Handy–Bessis bounds for the potential 0.1x² − 0.5x on x > 0

A particle is held in x > 0 by a hard wall, where ψ = 0. It has H = ½p² + V, with V = 0.1x² − 0.5x and ħ = m = 1. Bound the lowest level, E₀.

Bounds, including derived ones, are rounded outwards (lower ones down, upper ones up). Widths and widening factors come from the printed numbers.

The lowest state has no node, so μₜ = ∫xᵗψ dx are the moments of a positive measure. For a test function h, (H − E)h = R with
  R = −0.5h″ + (0.1x² − 0.5x − E)h.
At E = E₀, ∫Rψ dx = −σh(0), where σ = 0.5|ψ′| at x = 0. Taking h = xᵗ gives
  0.1μₜ₊₂ − 0.5μₜ₊₁ − Eμₜ − 0.5t(t − 1)μₜ₋₂ + σδₜ₀ = 0
With μ₀ = 1, in terms of E, μ₁ and μ₂,
  σ = E + 0.5μ₁ − 0.1μ₂
  μ₃ = 10Eμ₁ + 5μ₂
  μ₄ = 10 + 50Eμ₁ + 25μ₂ + 10Eμ₂
  μ₅ = 50 + 30μ₁ + 250Eμ₁ + 100E²μ₁ + 125μ₂ + 100Eμ₂

Their Hankel matrix must be positive, also when weighted by x. For instance,
  μ₁μ₃ − μ₂² = 10Eμ₁² + 5μ₁μ₂ − μ₂² ≥ 0
  μ₂μ₄ − μ₃² = 10μ₂ − 100E²μ₁² − 50Eμ₁μ₂ + 10Eμ₂² ≥ 0
Where that fails, some h has R > 0 and is not negative at a wall, which the integral above forbids at E₀. At E = −0.5,
  h = x⁴ − 100x² + 400x + 40
  h″ = 12x² − 200
  R = 0.1x⁶ − 0.5x⁵ − 9.5x⁴ + 90x³ − 252x² + 180x + 120
R is positive for x > 0, with minimum 2.2 at x ≈ 2.79. As h > 0 too, the local energy E + R/h exceeds E, and E₀ > −0.5 (Barta).
At E = −0.3,
  h = x⁶ − 10x⁵ − 30x⁴ + 590x³ − 1500x² − 440x + 40
  h″ = 30x⁴ − 200x³ − 360x² + 3540x − 3000
  R = 0.1x⁸ − 1.5x⁷ + 2.3x⁶ + 71x⁵ − 469x⁴ + 983x³ − 46x² − 1922x + 1512
R is positive for x > 0, with minimum 10 at x ≈ 1.45. Here h(0) = 40, and h changes sign at x ≈ 0.0732 and 5.23. Kept only where h < 0, so that hR < 0, the test function is a trial state of energy below E, so E₀ < −0.3.
The table has the best bounds found as more moments are used, each with an exactly checked h. Diagonalization guides the search for E. The interval's width is relative to the first excitation energy, E₁ − E₀ ≈ 0.529.

moments up to | matrix size | E₀ | width | seconds
x² | 2 | ≥ −0.63 | — | 0.02
x⁴ | 3 | ≥ −0.63 | — | 0.02
x⁶ | 4 | ≥ −0.47 | — | 0.02
x⁸ | 5 | [−0.47, −0.32] | 0.28 | 0.03
x¹⁰ | 6 | [−0.391, −0.354] | 0.070 | 0.03
x¹² | 7 | [−0.3829, −0.3755] | 0.014 | 0.04
x¹⁴ | 8 | [−0.3806, −0.37867] | 0.0036 | 0.05
x¹⁶ | 9 | [−0.37923, −0.37873] | 9.5×10⁻⁴ | 0.07
x²⁰ | 11 | [−0.379146, −0.379128] | 3.4×10⁻⁵ | 0.09
x²⁴ | 13 | [−0.3791393, −0.37913849] | 1.5×10⁻⁶ | 0.1
x²⁸ | 15 | [−0.379138630, −0.379138605] | 4.7×10⁻⁸ | 0.2

With moments up to x¹⁰: leaving out the matrix weighted by x widens the interval to [−0.422, −0.32], by a factor of 2.8. Any positive factor may multiply both the measure and the test function, which changes the recursion. With moments up to x¹⁰, and factors scaled to the diagonalized state's size:

factor | E₀ | width
exp(−0.2x) | [−0.386, −0.350] | 0.068
exp(−0.6x) | [−0.395, −0.372] | 0.043
exp(−1.4x) | [−0.3839, −0.362] | 0.041
exp(−0.04x²) | [−0.3814, −0.370] | 0.022
exp(−0.1x²) | [−0.3812, −0.37890] | 0.0043
exp(−0.2x²) | [−0.37933, −0.37900] | 6.2×10⁻⁴

With the factor exp(−0.2x²),
  R = −0.5h″ + 0.4xh′ + (0.02x² − 0.5x + 0.2 − E)h
  0.02μₜ₊₂ − 0.5μₜ₊₁ + [0.2(2t + 1) − E]μₜ − 0.5t(t − 1)μₜ₋₂ + σδₜ₀ = 0
At E = −0.3794,
  h = x⁸ + 400x⁷ − 3000x⁶ + 25000x⁵ − 45600x⁴ + 254000x³ − 2080x² + 807100x + 20
  h′ = 8x⁷ + 2800x⁶ − 18000x⁵ + 125000x⁴ − 182400x³ + 762000x² − 4160x + 807100
  h″ = 56x⁶ + 16800x⁵ − 90000x⁴ + 500000x³ − 547200x² + 1524000x − 4160
  R = 0.02x¹⁰ + 7.5x⁹ − 256.2206x⁸ + 3351.76x⁷ − 22378.2x⁶ + 83965x⁵ − 181422.24x⁴ + 219149.6x³ − 132818.752x² + 28463.74x + 2091.588
R is positive for x > 0, with minimum 11 at x ≈ 2.19. Also h > 0, so E₀ > −0.3794.
At E = −0.37,
  h = x⁶ − 27x⁵ + 70x⁴ − 300x³ − 10x² − 800x + 2
  h′ = 6x⁵ − 135x⁴ + 280x³ − 900x² − 20x − 800
  h″ = 30x⁴ − 540x³ + 840x² − 1800x − 20
  R = 0.02x⁸ − 1.04x⁷ + 17.87x⁶ − 110.39x⁵ + 286.7x⁴ − 272x³ − 33.66x² + 123x + 11.14
R is positive for x > 0, with minimum 1.3 at x ≈ 1.52. Here h(0) = 2, and h changes sign at x ≈ 0.00250 and 24.7, so E₀ < −0.37.

moments up to | E₀ with this factor | width | seconds
x² | ≥ −2.94 | — | 0.02
x⁴ | ≥ −1.83 | — | 0.03
x⁶ | [−1.00, −0.27] | 1.4 | 0.03
x⁸ | [−0.416, −0.371] | 0.085 | 0.04
x¹⁰ | [−0.37933, −0.37900] | 6.2×10⁻⁴ | 0.04
x¹² | [−0.379178, −0.379130] | 9.1×10⁻⁵ | 0.04
x¹⁴ | [−0.3791435, −0.3791374] | 1.2×10⁻⁵ | 0.05
x¹⁶ | [−0.3791393, −0.37913846] | 1.6×10⁻⁶ | 0.06
x²⁰ | [−0.379138623, −0.379138612] | 2.1×10⁻⁸ | 0.09

E₀ is concave in the coefficient of x² in V, with slope ⟨x²⟩. The same method gives E₀ ≥ −0.40446916 at 0.097 and E₀ ≥ −0.35484788 at 0.103. The chords to E₀ ≤ −0.379138612 at 0.1 put ⟨x²⟩ in [8.09, 8.45], and diagonalization gives 8.26.

Let E* be the lowest level for V = 0.1x² − 0.25x. With test functions exp(−0.2x²) h,
  R = −0.5h″ + 0.4xh′ + (0.02x² − 0.25x + 0.2 − E)h
  0.02μₜ₊₂ − 0.25μₜ₊₁ + [0.2(2t + 1) − E]μₜ − 0.5t(t − 1)μₜ₋₂ + σδₜ₀ = 0
  σ = −0.2 + E + 0.25μ₁ − 0.02μ₂
  μ₃ = −30μ₁ + 50Eμ₁ + 12.5μ₂
  μ₄ = 50 − 375μ₁ + 625Eμ₁ + 106.25μ₂ + 50Eμ₂
At E = 0.18,
  h = x⁴ + 1000x³ − 100x² + 13000x + 200
  h′ = 4x³ + 3000x² − 200x + 13000
  h″ = 12x² + 6000x − 200
  R = 0.02x⁶ + 19.75x⁵ − 250.38x⁴ + 1505x³ − 3334x² + 2410x + 104
R is positive for x > 0. Also h > 0, so E* > 0.18.
At E = 0.211,
  h = x⁴ − 15x³ − 7x² − 180x + 0.1
  h′ = 4x³ − 45x² − 14x − 180
  h″ = 12x² − 90x − 14
  R = 0.02x⁶ − 0.55x⁵ + 5.199x⁴ − 19.685x³ + 33.479x² − 25.045x + 6.9989
R is positive for x > 0, with minimum 0.034 at x ≈ 2.25. Here h(0) = 0.1, and h changes sign at x ≈ 5.56×10⁻⁴ and 16.1, so E* < 0.211.
Moments up to x²⁰ put E* in [0.207794827, 0.207794830], and E* − E₀ in [0.586933439, 0.586933453].